Barta bounds for the 2pπ level of OH⁸⁺ at R = 1

An electron in ℝ³ has H = −½Δ − 8/r_A − 1/r_B in atomic units, with A and B fixed 1 apart. With ξ = r_A+r_B and η = r_B−r_A, 2pπ is ρe^(iφ)f(ξ)g(η), in cylindrical ρ and φ, where f has no node and g has no node. We enclose its energy E without any integral.

Bounds are rounded outwards (lower ones down, upper ones up). Gaps come from the printed bounds.

The atomic ψ = ρe^(iφ)exp(−4r_A) has Hψ/ψ = −8 − 1/r_B, which has no floor. With both cusps, ρe^(iφ)exp(−4r_A − (1/2)r_B) has Hψ/ψ = −65/8 − 2cos θ, where AB subtends θ at the electron, so −81/8 ≤ E ≤ −49/8.

For E = −2p², 2r_Ar_B(H−E) acts on fg as the sum of
X = −(ξ²−1)∂² − 4ξ∂ + p²(ξ²−1) − 9ξ and Y = −(1−η²)∂² + 4η∂ + p²(1−η²) − 7η.
X's lowest eigenvalue α and Y's lowest β grow with p and cancel at 2pπ, so α + β ≥ 0 at some p proves E ≥ −2p². By Barta's inequality they lie within the ranges of Xf/f and Yg/g for positive trial functions.

From below, take p = 2.125, t = (ξ−1)/(ξ+1) in [0,1), and f = (ξ+1)^(0.12) e^(−2.125ξ)h(t). Then Xf/f has the term (4.25×2.12 − 9)ξ ≥ 0.01, and the rest is −0.75 − 0.1344t − [t(1−t)²h″ + (2 − 10.26t − 0.24t²)h′]/h. Put h = exp(∫v dt) with v = 0.01. That makes the rest
−0.77 − 0.0319t + 0.0026t² − 0.0001t³,
which runs from −0.7700 at t = 0 to −0.7994 at 1. Adding the ξ term's 0.01, α ≥ −0.790.
Put g = exp(∫v dη) with v = 1.78 + 0.23η. Then Yg/g = 4.5156 − 7η − 4.5156η² − (1−η²)(3.3984 + 0.8188η + 0.0529η²) + 4η(1.78 + 0.23η)
= 1.1172 − 0.6988η − 0.2501η² + 0.8188η³ + 0.0529η⁴,
whose turning and end values are 0.8000 at η = −1, 1.3086 at −0.45, 0.7907 at 0.63 and 1.0400 at 1. So β ≥ 0.790, α + β ≥ 0, and E ≥ −2(2.125)² ≥ −9.04. Here and below, coefficients are shown rounded, but each step and value uses the exact ones.

From above, take p = 2.1, and f = (ξ+1)^(0.14) e^(−2.1ξ)h(t). Then Xf/f has the term (4.2×2.14 − 9)ξ ≤ −0.012, and the rest is −0.868 − 0.1596t − [t(1−t)²h″ + (2 − 10.12t − 0.28t²)h′]/h. Put h = exp(∫v dt) with v = 0.02. That makes the rest
−0.908 + 0.0424t + 0.0064t² − 0.0004t³,
which runs from −0.9080 at t = 0 to −0.8596 at 1. Adding the ξ term's −0.012, α ≤ −0.871.
Put g = exp(∫v dη) with v = 1.89 + 0.07η. Then Yg/g = 4.41 − 7η − 4.41η² − (1−η²)(3.6421 + 0.2646η + 0.0049η²) + 4η(1.89 + 0.07η)
= 0.7679 + 0.2954η − 0.4928η² + 0.2646η³ + 0.0049η⁴,
whose turning and end values are −0.2800 at η = −1, 0.8258 at 0.52, 0.8251 at 0.69 and 0.8400 at 1. So β ≤ 0.840, α + β ≤ −0.031, and E ≤ −2(2.1)² ≤ −8.820.

At p = 2.125, α's floor −0.790 becomes −0.88 without the coefficient 0.01. At p = 2.125, β's floor 0.790 becomes −6.08 without the coefficient 1.78 and −0.12 without the coefficient 0.23. Without (ξ+1)^(0.12), Xf/f would fall like −0.5ξ and give no bound.

Tuning p and the polynomials in the two exponents, of the listed degrees in t and η, gives these bounds on E. It starts from a fit to the finite-difference results below. The slack is how far the floors lie under α and β at the true p.
degrees | lower | upper | gap/(−E) | slack under α, β | time
0, 0 | −26.3 | −3.2 | 259% | 0.1, 8 | 7 ms
0, 1 | −10.2 | −8.8 | 16% | 0.1, 0.8 | 60 ms
1, 2 | −9.001 | −8.904 | 1.1% | 4×10⁻⁵, 0.08 | 0.1 s
1, 3 | −8.933 | −8.915 | 0.20% | 4×10⁻⁵, 0.01 | 0.1 s
2, 4 | −8.9198 | −8.9175 | 0.026% | <10⁻⁶, 0.002 | 0.2 s
3, 6 | −8.918210 | −8.918184 | 0.00029% | <10⁻⁶, 1×10⁻⁵ | 0.2 s

Finite differences, uncertified, give E ≈ −8.91820 and α = −β ≈ −0.8444. At degree 2, the best Yg/g touches its floor at −1.00 (weight 0.08) and 0.65 (weight 0.92), the weights being the Lagrange multipliers of the search for the highest floor. As a distribution these have ⟨η⟩ = 0.52 and ⟨η²⟩ = 0.47, against the true 0.57 and 0.41.